Which solvable potential comes closest to a Cornell potential with a softened coupling for bottomonium?

In the continuum in three dimensions, H = −0.2∇² + V(r), in GeV and GeV⁻¹, for two quarks of mass 5, with V(r) = −0.6(1 − e^(−4r))/r + 0.16r. With n radial nodes, bound the levels (n = 0, ℓ = 1), (n = 1, ℓ = 0), (n = 0, ℓ = 2) and (n = 1, ℓ = 1) by pointwise comparison with solvable potentials. Errors, in brackets, are relative to the kinetic energy.

Bounds are rounded outwards (lower ones down, upper ones up). Errors and the gap come from the printed numbers.

Let U be V plus the centrifugal term. If U − W ≥ c everywhere, min–max puts each level above c plus W's level, and U − W ≤ c puts it below. Each c is proved in interval arithmetic, for rounded parameters. Only some of the forms tried are listed. On each side the last is the best, leaving aside any that barely improves on a simpler one. Errors are measured from the middle of the node count's interval.

For n = 0, ℓ = 1, U = −0.6(1 − e^(−4r))/r + 0.16r + 0.4/r², and a validated node count gives 0.25330 < E < 0.25331, with a kinetic energy near 0.327.
- The Coulomb form, W = 0.2[s(s − 1)/r² − b/r], has the level 0.2[−b²/(2n + 2s)²]. With s = 2 and b = 5.01: W = 0.4/r² − 1.002/r and U − W ≥ 0.5078, tightest at r ≈ 1.6. Adding 0.2[−(5.01/4)²] ≈ −0.3138 gives E ≥ 0.194 (18%).
- The Pöschl–Teller form, W = 0.2[α²s(s − 1)/sinh²(αr) − α²b(b + 1) sech²(αr)], has the level 0.2[−α²(b − s − 2n)²] if b > s + 2n. With α = 0.46, s = 1.61 and b = 4.03: W = 0.041562472/sinh²(0.46r) − 0.857864488 sech²(0.46r) and U − W ≥ 0.4862, tightest at r ≈ 0.93 and 2.3. Adding 0.2[−(0.46·2.42)²] ≈ −0.2478 gives E ≥ 0.238 (4.7%).
- From below, the search found no gain from moving s away from 2 in the Coulomb form.
- The oscillator form, W = 0.2[s(s − 1)/r² + b²r²], has the level 0.2[b(4n + 2s + 1)]. With s = 2 and b = 0.613: W = 0.4/r² + 0.0751538r² and U − W ≤ −0.2803, tightest at r ≈ 2.0. Adding 0.2[0.613·5] ≈ 0.6130 gives E ≤ 0.333 (24%).
- The trigonometric Rosen–Morse form, W = 0.2[s(s − 1)α²/sin²(αr) − bα cot(αr)], has the level 0.2[−b²/(2n + 2s)² + α²(n + s)²] inside a wall at π/α. With α = 0.49, s = 2.26 and b = 4.82: W = 0.136741752/sin²(0.49r) − 0.47236 cot(0.49r) and U − W ≤ 0.2398, tightest at r ≈ 0.87 and 2.4. Adding 0.2[1.1074² − (4.82/4.52)²] ≈ 0.01784 gives E ≤ 0.2577 (1.3%).
- From above, the search found no gain from moving s away from 2 in the oscillator form.
The gap is 6.0%. This is how far the two best curves lie from U:
r | 0.67 | 1.1 | 1.8 | 2.6 | 3.5
probability inside r | 2% | 13% | 50% | 85% | 98%
Pöschl–Teller, below | 0.0353 | 0.0034 | 0.0056 | 0.0032 | 0.0546
trigonometric Rosen–Morse, above | 0.0042 | 0.0012 | 0.0020 | 0.0005 | 0.0268

For n = 1, ℓ = 0, U = −0.6(1 − e^(−4r))/r + 0.16r, and a validated node count gives 0.3791 < E < 0.3792, with a kinetic energy near 0.341.
- Coulomb, with s = 1 and b = 5.01: W = −1.002/r and U − W ≥ 0.5078, tightest at r ≈ 1.6. Adding 0.2[−(5.01/4)²] ≈ −0.3138 gives E ≥ 0.194 (54%).
- Pöschl–Teller, with α = 0.61, s = 0.8 and b = 3.96: W = −0.0119072/sinh²(0.61r) − 1.461727872 sech²(0.61r) and U − W ≥ 0.413, tightest at r ≈ 0.32 and 2.6. Adding 0.2[−(0.61·1.16)²] ≈ −0.1001 gives E ≥ 0.312 (20%).
- Oscillator, with s = 1 and b = 0.474: W = 0.0449352r² and U − W ≤ −0.1177, tightest at r ≈ 2.7. Adding 0.2[0.474·7] ≈ 0.6636 gives E ≤ 0.546 (49%).
- Trigonometric Rosen–Morse, with α = 0.52, s = 1.41 and b = 4.3: W = 0.031263648/sin²(0.52r) − 0.4472 cot(0.52r) and U − W ≤ 0.2541, tightest at r ≈ 0.43 and 2.9. Adding 0.2[1.2532² − (4.3/4.82)²] ≈ 0.15493 gives E ≤ 0.410 (9.0%).

For n = 0, ℓ = 2, U = −0.6(1 − e^(−4r))/r + 0.16r + 1.2/r², and a validated node count gives 0.49754 < E < 0.49755, with a kinetic energy near 0.335.
- Coulomb, with s = 3 and b = 7.58: W = 1.2/r² − 1.516/r and U − W ≥ 0.7656, tightest at r ≈ 2.4. Adding 0.2[−(7.58/6)²] ≈ −0.3192 gives E ≥ 0.446 (15%).
- Pöschl–Teller, with α = 0.26, s = 2.51 and b = 8.15: W = 0.051242152/sinh²(0.26r) − 1.0082202 sech²(0.26r) and U − W ≥ 0.92248, tightest at r ≈ 1.6 and 3.2. Adding 0.2[−(0.26·5.64)²] ≈ −0.43007 gives E ≥ 0.4924 (1.5%).
- Oscillator, with s = 3 and b = 0.466: W = 1.2/r² + 0.0434312r² and U − W ≤ −0.1066, tightest at r ≈ 2.8. Adding 0.2[0.466·7] ≈ 0.6524 gives E ≤ 0.546 (14%).
- Trigonometric Rosen–Morse, with α = 0.38, s = 3.4 and b = 6.73: W = 0.2356608/sin²(0.38r) − 0.51148 cot(0.38r) and U − W ≤ 0.36318, tightest at r ≈ 1.6 and 3.2. Adding 0.2[1.292² − (6.73/6.8)²] ≈ 0.13795 gives E ≤ 0.5012 (1.1%).

For n = 1, ℓ = 1, U = −0.6(1 − e^(−4r))/r + 0.16r + 0.4/r², and a validated node count gives 0.5970 < E < 0.5971, with a kinetic energy near 0.370.
- Coulomb, with s = 2 and b = 7.51: W = 0.4/r² − 1.502/r and U − W ≥ 0.7598, tightest at r ≈ 2.4. Adding 0.2[−(7.51/6)²] ≈ −0.3133 gives E ≥ 0.446 (41%).
- Pöschl–Teller, with α = 0.3, s = 1.54 and b = 7.5: W = 0.0149688/sinh²(0.3r) − 1.1475 sech²(0.3r) and U − W ≥ 0.8564, tightest at r ≈ 0.90 and 3.7. Adding 0.2[−(0.3·3.96)²] ≈ −0.2823 gives E ≥ 0.574 (6.2%).
- Oscillator, with s = 2 and b = 0.4: W = 0.4/r² + 0.032r² and U − W ≤ −0.0022, tightest at r ≈ 3.3. Adding 0.2[0.4·9] ≈ 0.7200 gives E ≤ 0.718 (33%).
- Trigonometric Rosen–Morse, with α = 0.4, s = 2.41 and b = 6.02: W = 0.1087392/sin²(0.4r) − 0.4816 cot(0.4r) and U − W ≤ 0.3934, tightest at r ≈ 0.96 and 3.8. Adding 0.2[1.364² − (6.02/6.82)²] ≈ 0.2163 gives E ≤ 0.610 (3.5%).

By these comparisons, the step from (n = 0, ℓ = 1) up to (n = 1, ℓ = 0) is between 0.05 and 0.18, which proves their order.